Lower bounds from smaller clusters, for charges (+3, −3, −2, +2) of masses (5, 5, 1.5, 1)

Four point charges move in continuous three-dimensional space, with H = Σ pᵢ²/2mᵢ + Σᵢ<ⱼ qᵢqⱼ/rᵢⱼ and ħ = 1. Particles 1 to 4 have charges +3, −3, −2, +2 and masses 5, 5, 1.5, 1. E is the bottom of the spectrum, at zero total momentum. Labels such as 12 name groups of particles. Bound E by splitting H.

Bounds are rounded outwards (lower ones down, upper ones up), with each ν in the sums over pairs rounded down. Gaps, and percentages of them, come from the printed numbers.

If H is split into pieces, E is at least the sum of their ground energies. An attraction −g/r with kinetic energy νk²/2, where the momentum k is conjugate to the separation, has the ground energy −g²/(2ν). An isolated pair has ν = 1/mᵢ + 1/mⱼ:
attracting pairs | g | ν | energy alone
12 | 9 | 0.4 | −101.3
13 | 6 | 13/15 | −20.77
24 | 6 | 1.2 | −15
34 | 4 | 5/3 | −4.8

Drop the repulsions (14, 23) and divide each particle's kinetic energy equally among its attractions. Rounded down, the pairs get ν₁₂ = 0.2; ν₁₃ = 13/30; ν₂₄ = 0.6; ν₃₄ = 5/6, so E ≥ −½[81/0.2 + 36/(13/30) + 36/0.6 + 16/(5/6)] ≥ −283.64. Better, particle 1 gives all to 12; 2 gives all to 12; 3 gives 0.94 to 13 and 0.06 to 34; 4 gives 0.63 to 24 and 0.37 to 34. Then ν₁₂ = 0.4; ν₁₃ = 0.6266; ν₂₄ = 0.63; ν₃₄ = 0.41, and E ≥ −½[81/0.4 + 36/0.6266 + 36/0.63 + 16/0.41] ≥ −178.07.

At zero total momentum p₁ can be eliminated, and any combination Σcₙpₙ with cⱼ − cᵢ = 1 (and c₁ = 0) is conjugate to the separation of i and j. A semidefinite program picks
k₁₂ = p₂ + 0.417p₃ + 0.557p₄, ν₁₂ = 0.395
k₁₃ = 0.06p₂ + p₃ + 0.239p₄, ν₁₃ = 0.693
k₂₄ = −0.043p₂ + 0.119p₃ + 0.957p₄, ν₂₄ = 0.848
k₃₄ = 0.01p₂ − 0.374p₃ + 0.626p₄, ν₃₄ = 0.659
To three decimals, Σνk² is 0.399p₂² + 0.866p₃² + 1.197p₄² + 0.399p₂·p₃ + 0.398p₂·p₄ + 0.399p₃·p₄, and twice the kinetic energy is 0.4p₂² + 0.867p₃² + 1.2p₄² + 0.4p₂·p₃ + 0.4p₂·p₄ + 0.4p₃·p₄. Unrounded, the latter minus the former is positive semidefinite. So E ≥ −½[81/0.395 + 36/0.693 + 36/0.848 + 16/0.659] ≥ −161.88.

A triple can also keep part of a repulsion. Each takes a positive part of the kinetic form, which fixes its three ν (rounded here, with their shares of the isolated values; the rest of each is spent in triples that lack that pair). Its energy is at least inf (hφ)/φ for its Hamiltonian h and any φ > 0 (Barta). Here log φ is a polynomial of 255 terms in compactified distances, and Bernstein expansions verify the infimum. With optimized shares:
123: potential −4.68/r₁₂ − 5.7/r₁₃ + 5.76/r₂₃, with ν₁₂ = 0.2080 (52%), ν₁₃ = 0.3529 (41%), ν₂₃ = 0.1079 (12%). Its pair 12 alone would have −52.65, and the triple is above −52.825.
124: potential −4.32/r₁₂ − 5.76/r₂₄ + 5.7/r₁₄, with ν₁₂ = 0.1920 (48%), ν₂₄ = 0.4168 (35%), ν₁₄ = 0.1718 (14%). Its pair 12 alone would have −48.60, and the triple is above −48.795.
134: potential −0.3/r₁₃ − 1.88/r₃₄ + 0.3/r₁₄, with ν₁₃ = 0.2236 (26%), ν₃₄ = 0.7833 (47%), ν₁₄ = 0.2565 (21%). Its pair 34 alone would have −2.256, and the triple is above −2.261.
234: potential −0.24/r₂₄ − 2.12/r₃₄ + 0.24/r₂₃, with ν₂₄ = 0.4187 (35%), ν₃₄ = 0.8834 (53%), ν₂₃ = 0.1184 (14%). Its pair 34 alone would have −2.544, and the triple is above −2.548.
So E ≥ −52.825 − 48.795 − 2.261 − 2.548 ≥ −106.43.

From above, the separately calculated fragments 12 + 34 give E ≤ −106.05, which 200 correlated Gaussians don't improve. Relative to that energy:
pieces | E ≥ | gap | seconds
pairs, equal shares | −283.64 | 167% | –
pairs, tuned shares | −178.07 | 68% | –
pairs, mixed momenta | −161.88 | 53% | 0.03
triples | −106.43 | 0.36% | 52
Thus −106.43 ≤ E ≤ −106.05, from the row for triples. Triples close 99% of the gap that pairs leave.

The rest is uncertified. The triples' own trial energies add up to −106.05, so all of their gap could come from bounding them, and not from the splitting. With the repulsions dropped, the best triples would give about −160. The last column is the loss, relative to |E|, of the best splitting without that triple and its copies.
triple | loss without it
123 | 19%
124 | 14%
134 | under 0.5%
234 | under 0.5%